The best shape of cluster for the site-dependent Hubbard model on the square bilayer at n = 3/4

Spin-½ electrons move on an infinite two-dimensional lattice with sites A, B, C and D in each cell. Each cell's bonds, with the far end's cell offset in brackets, are of two types:
  α: A–C, B–D, C–A(1,0), D–B(1,0), C–A(0,1), D–B(0,1), C–A(1,1), D–B(1,1)
  β (between the layers): A–B, C–D
Each site has five bonds.

  H = −Σ_bonds t T_ij + Σ_sites U d_i,

with T_ij = Σ_σ (c†_iσ c_jσ + h.c.), n_i = n_i↑ + n_i↓ and d_i = n_i↑ n_i↓. Here t = 1; U = −4 on A and D; U = 12 on B and C. There are n = 3/4 electrons per site, or 3 per cell, and e is the ground-state energy per site.

Which of these clusters of five sites gives the highest lower bound on e? Sites are named by position, so B10 is site B of cell (1,0).
  (a) A00 B00 D00 B01 D01
  (b) A00 C00 D00 A01 A10
  (c) A00 C00 D00 B01 B10
  (d) C00 D00 A01 C01 B11
  (e) A00 B00 C00 A01 B01
  (f) C00 D00 A01 C01 A11
  (g) C00 D00 B01 D01 B11
  (h) A00 B00 C00 D00 A01
  (i) A00 B00 C00 D00 B01

Bounds are rounded outwards (lower ones down, upper ones up). Gaps come from the printed numbers.

Averaging a ground state over the lattice's symmetries keeps its energy and gives equivalent terms equal means. The equivalent sites are A ~ D and B ~ C. So if a cluster operator h has the same total coefficient, for each type of term, as one cell of H − μ Σ n_i, then 4e − 3μ = ⟨h⟩, which is at least the lowest level λ of h over all sectors of particle number and Sᶻ. Each bound has its own best μ, and a cluster's means refer to a mixture of the lowest states of h with the right density. A cell has eight α bonds and two β bonds, so with the sites numbered as listed, equal weights are:
cluster | bonds | shape | weight of a bond (α, β) | of a site (A, B)
(a) | α 23 34 45, β 12 | path | 8/3, 2 | 2/3, 1
(b) | α 12 24 25, β 23 | star | 8/3, 2 | 1/2, 2
(c) | α 12 34 35, β 23 | tree | 8/3, 2 | 1, 2/3
(d) | α 13 25 34, β 12 | path | 8/3, 2 | 1, 2/3
(e) | α 13 34, β 12 45 | path | 4, 1 | 1, 2/3
(f) | α 13 15 34 45, β 12 | 4-ring, one dangling site | 2, 2 | 2/3, 1
(g) | α 23 25 34 45, β 12 | 4-ring, one dangling site | 2, 2 | 1, 2/3
(h) | α 13 24 35, β 12 34 | 4-ring, one dangling site | 8/3, 1 | 2/3, 1
(i) | α 13 24 45, β 12 34 | 4-ring, one dangling site | 8/3, 1 | 1, 2/3

Upper bounds come from trial states. Uncorrelated sites, filled at random so as to minimize just the on-site terms, have energy −1.5. A BCS state (on-site pair amplitudes up to 0.36) gives e ≤ −2.2058. Separate strips holding 4/5 of the bonds, in matrix-product states of bond dimension 50, give e ≤ −2.0974. A gap is the distance from a lower bound to −2.2058, relative to the energy −1.5 + 2.2058 = 0.7058 gained over the uncorrelated sites.

Each bound is at its best μ. N lists the particle numbers in one optimal mixture, with uncertified probabilities.
cluster | equal weights | optimized weights | gap | N | seconds
(a) | −3.3260 | −3.2609 | 149% | 4 (0.96), 6 (0.04) | 0.2
(b) | −2.7848 | −2.7691 | 80% | 4 (0.59), 6 (0.41) | 0.1
(c) | −3.4491 | −3.3540 | 163% | 2 (0.24), 3 (0.13), 4 (0.63) | 0.1
(d) | −3.4400 | −3.3665 | 164% | 2 (0.14), 3 (0.31), 4 (0.55) | 0.2
(e) | −3.5931 | −3.2440 | 147% | 2 (0.15), 3 (0.29), 4 (0.56) | 0.1
(f) | −2.9795 | −2.8586 | 92% | 2 (0.354), 3 (0.094), 4 (0.079), 6 (0.473) | 0.2
(g) | −3.0973 | −3.0541 | 120% | 2 (0.319), 3 (0.045), 4 (0.636) | 0.1
(h) | −3.2168 | −2.9886 | 111% | 3 (0.10), 4 (0.79), 5 (0.03), 6 (0.08) | 0.3
(i) | −3.3347 | −3.2846 | 153% | 2 (0.234), 3 (0.152), 4 (0.614) | 0.2

Cluster (b) is best either way. More bonds do not settle it: (f) has 5, against 4 in (b). Reweighting helps (e) most, by 0.3491.

The weights of (d), at μ = −3.55, round to
  h = −5.1 T_13 − 1.09 T_25 − 1.81 T_34 − 2 T_12 − 1.41 d_2 − 6.59 d_3 + 15.98 d_1 + 4.79 d_4 + 3.23 d_5 + 1.35 n_2 + 5.75 n_3 + 5.24 n_1 + 0.94 n_4 + 0.92 n_5.
With 0, 1, 2, … electrons the lowest levels are about 0.00, −1.30, −2.818, −2.816, −2.815, −1.01, 1.30, 5.71, 11.62, 21.88, 44.40. The proved minimum gives e ≥ [−2.8178 − 3.55 × 3]/4 ≥ −3.3670. A separate certificate, not shown, has less rounded coefficients, and its own minimum over all particle numbers gives −3.3665.

The weights of (f), at μ = −2.39, round to
  h = −5.84(T_13 + T_15)/2 − 2.16(T_34 + T_45)/2 − 2 T_12 − 0.13 d_2 − 7.87(d_3 + d_5)/2 + 18.55 d_1 + 5.45 d_4 + 0.32 n_2 + 4.46(n_3 + n_5)/2 + 4.54 n_1 + 0.24 n_4.
The levels are about 0.00, −2.13, −4.264, −4.264, −4.261, −4.17, −4.264, −3.07, 2.67, 11.19, 35.12. The proved minimum gives e ≥ [−4.2644 − 2.39 × 3]/4 = −2.8586.

For (b), at μ = −2.27, h is the sum over rows of the coefficient times the average of the operators.
operators | equal share | mean at equal shares (uncertified) | optimized coefficient, rounded
d_i on A and D, total −8:
  d_1, d_4, d_5 | 3/4 | 0.55 | −7.88
  d_3 | 1/4 | 0.22 | −0.12
n_i on A and D, total 4.54:
  n_1, n_4, n_5 | 3/4 | 1.29 | 4.44
  n_3 | 1/4 | 0.56 | 0.1
The terms that leave no choice add −8(T_12 + T_24 + T_25)/3 − 2 T_23 + 24 d_2 + 4.54 n_2.
The levels are about 0.00, −2.45, −4.242, −4.06, −4.268, −4.10, −4.264, −4.10, −4.236, 4.78, 34.16. The proved minimum gives e ≥ [−4.2678 − 2.27 × 3]/4 ≥ −2.7695. A separate certificate with less rounded coefficients gives −2.7691. Equal weights let ⟨n_1⟩ exceed ⟨n_3⟩ by 0.73, and the optimum brings both to about 1.10.

The gap 0.5633 of (b) splits among the terms of H by the difference of their uncertified means:
term | coefficient per site | mean in the bound | in the best trial state | part of the gap
T_ij on α bonds | −2 | 0.7755 | 0.4659 | 0.619
T_ij on β bonds | −0.5 | 0.7292 | 0.4493 | 0.140
d_i on A and D | −2 | 0.4646 | 0.5541 | −0.179
d_i on B and C | 6 | 0.0126 | 0.0098 | −0.017

Two shapes can share H, each adding its own λ. Pairing (b) with (a), (c), (d), (e), (f), (g), (h) or (i) gains nothing at this precision.

Result: −2.7691 ≤ e ≤ −2.2058, a gap of 80%. The lower bound comes from the separate certificate for cluster (b).

With U tripled, the optimized bounds become (a) −5.2594, (b) −5.0828, (c) −5.3040, (d) −5.3076, (e) −5.2576, (f) −5.1050, (g) −5.1813, (h) −5.1794 and (i) −5.2704, so the lead is unchanged.